Cutting a C₁₈H₁₀ hydrocarbon with two pentagons and three hexagons into fragments: lower bounds in the Hubbard model

The molecule is C₁₈H₁₀, with the SMILES C1=Cc2c3ccccc3c3c4c(ccc1c24)C=C3. Its 18 carbons, numbered in that order, have one π orbital each, and the 22 bonds are 1–2–…–16, 17–18, 1–15, 3–16, 4–9, 10–18, 11–16 and 12–17. The Hamiltonian is H = −t Σ hᵢⱼ + U Σ nᵢ↑nᵢ↓, where hᵢⱼ = Σσ (c†ᵢσ cⱼσ + h.c.) hops along a bond. Here t = 1 and U = 12, so energies are in units of t.

We bound E₀, the lowest energy of this finite lattice model with 18 π electrons, using interacting pieces of at most six atoms.

Bounds are rounded outwards (lower ones down, upper ones up). Gaps and percentages come from the printed numbers.

From above, the best determinant found, which breaks spin symmetry with |n↑ − n↓| up to 0.99, gives −3.308 and a matrix-product state of bond dimension 200 gives E₀ ≤ −4.566, with a hopping energy of −8.92. For a lower bound, put xᵢ = nᵢ − 1 and qᵢ = xᵢ²/2. Since Σxᵢ = 0, the on-site terms equal 12Σqᵢ, and any multiple μΣxᵢ can be subtracted. If H is cut into pieces, E₀ is at least the sum of their lowest eigenvalues, each taken over all electron numbers N and spins S (Anderson's bound).

Start with the bonds. Each term is shared equally among those of the 22 pieces that contain it. Here μ = 0. Like pieces share a row.

piece | how many | N, S | energy ≥
−h₁₂ + 6(q₁ + q₂) | 6 | 2, 0 | −0.60556
−h₁,₁₅ + 6q₁ + 4q₁₅ | 8 | 2, 0 | −0.70157
−h₃₄ + 4(q₃ + q₄) | 8 | 2, 0 | −0.82843

So E₀ ≥ −6×0.60556 − 8×0.70157 − 8×0.82843 = −15.87336. The pieces' ground states disagree: ⟨q₃⟩ is 0.055 in {2, 3} but 0.073 in {3, 16} (the symmetry-averaged trial state has 0.022). Moving a little of a term to the piece where it contributes the higher energy raises the sum.

The next table tunes the shares, then adds a free-electron piece that spans the whole graph (its minimum is −Σ|one-electron levels|), and then lets overlapping pieces trade terms Sᵢ·Sⱼ, xᵢxⱼ and longer hops that cancel in the sum. Each entry has its own tuned μ.

pieces | how many | atoms in each | equal | tuned | free piece | trades | gap/hopping energy | seconds
bonds | 22 | 2 | −15.874 | −15.657 | −15.180 | −15.180 | 119% | 2.0
stars (an atom and its neighbours) | 18 | 3–4 | −8.340 | −5.985 | −5.985 | −5.959 | 16% | 5.4
connected triples | 34 | 3 | −9.517 | −7.538 | −7.538 | −7.506 | 33% | 10
pentagons and hexagons | 5 | 5–6 | −6.584 | −6.451 | −6.451 | −6.421 | 21% | 12
connected sets of four | 62 | 4 | −9.069 | −5.756 | −5.756 | −5.399 | 9.3% | 110
bonds with all their neighbours | 22 | 4–6 | −7.793 | −5.410 | −5.410 | −5.059 | 5.5% | 89

For the bonds with all their neighbours, the three steps remove 74%, 0% and 11% of the equal shares' gap. The stars end above the pentagons and hexagons, although the latter have up to six atoms.

Here is a whole certificate on the stars, with the shares from the column “tuned” rounded. Here μ = 0. Copies are images under the twofold symmetry of H. A piece's slack is its mean in the symmetry-averaged trial state less its bound.

piece | copies | N, S | energy ≥ | slack
−0.5h₁₂ − 0.45h₂₃ + 1.5q₁ + 9.3q₂ − 0.05q₃ | 2 | 3, 1/2 | −0.280 | 0.054
−0.5h₁₂ − 0.4h₁,₁₅ + 9q₁ + 1.35q₂ − 0.05q₁₅ | 2 | 3, 1/2 | −0.264 | 0.049
−0.6(h₁,₁₅ + h₁₄,₁₅) − 0.5h₁₅,₁₆ + 1.5q₁ + 1.45q₁₄ + 11.55q₁₅ − 0.1q₁₆ | 2 | 3, 1/2 or 5, 1/2 | −0.455 | 0.129
−0.55h₂₃ − 0.5(h₃₄ + h₃,₁₆) + 1.35q₂ + 11.1q₃ + 0.35q₄ + 0.55q₁₆ | 2 | 4, 1 | −0.399 | 0.128
−0.5(h₃₄ + h₄₉) − 0.6h₄₅ + 0.4(q₃ + q₉) + 11.3q₄ + 1.7q₅ | 2 | 4, 1 | −0.414 | 0.103
−0.5(h₃,₁₆ + h₁₁,₁₆ + h₁₅,₁₆) + 0.55(q₃ + q₁₅) + 0.65q₁₁ + 10.9q₁₆ | 2 | 4, 1 | −0.392 | 0.114
−0.4h₄₅ − 0.45h₅₆ − 0.05q₄ + 8.85q₅ + 1.25q₆ | 2 | 3, 1/2 | −0.240 | 0.044
−0.55h₅₆ − 0.5h₆₇ + 1.45q₅ + 10.7q₆ + 0.05q₇ | 2 | 3, 1/2 | −0.301 | 0.048
−0.4h₁₂,₁₃ − 0.5h₁₃,₁₄ − 0.05q₁₂ + 9.1q₁₃ + 1.45q₁₄ | 2 | 3, 1/2 | −0.259 | 0.052

So E₀ ≥ −2×0.280 − 2×0.264 − 2×0.455 − 2×0.399 − 2×0.414 − 2×0.392 − 2×0.240 − 2×0.301 − 2×0.259 = −6.008. The slacks of all copies add up to 1.442, which is this certificate's gap, and 18% of that lies in the piece on {1, 14, 15, 16} and its image. The best entry in the table of all the cuts gives −5.059 ≤ E₀ ≤ −4.566.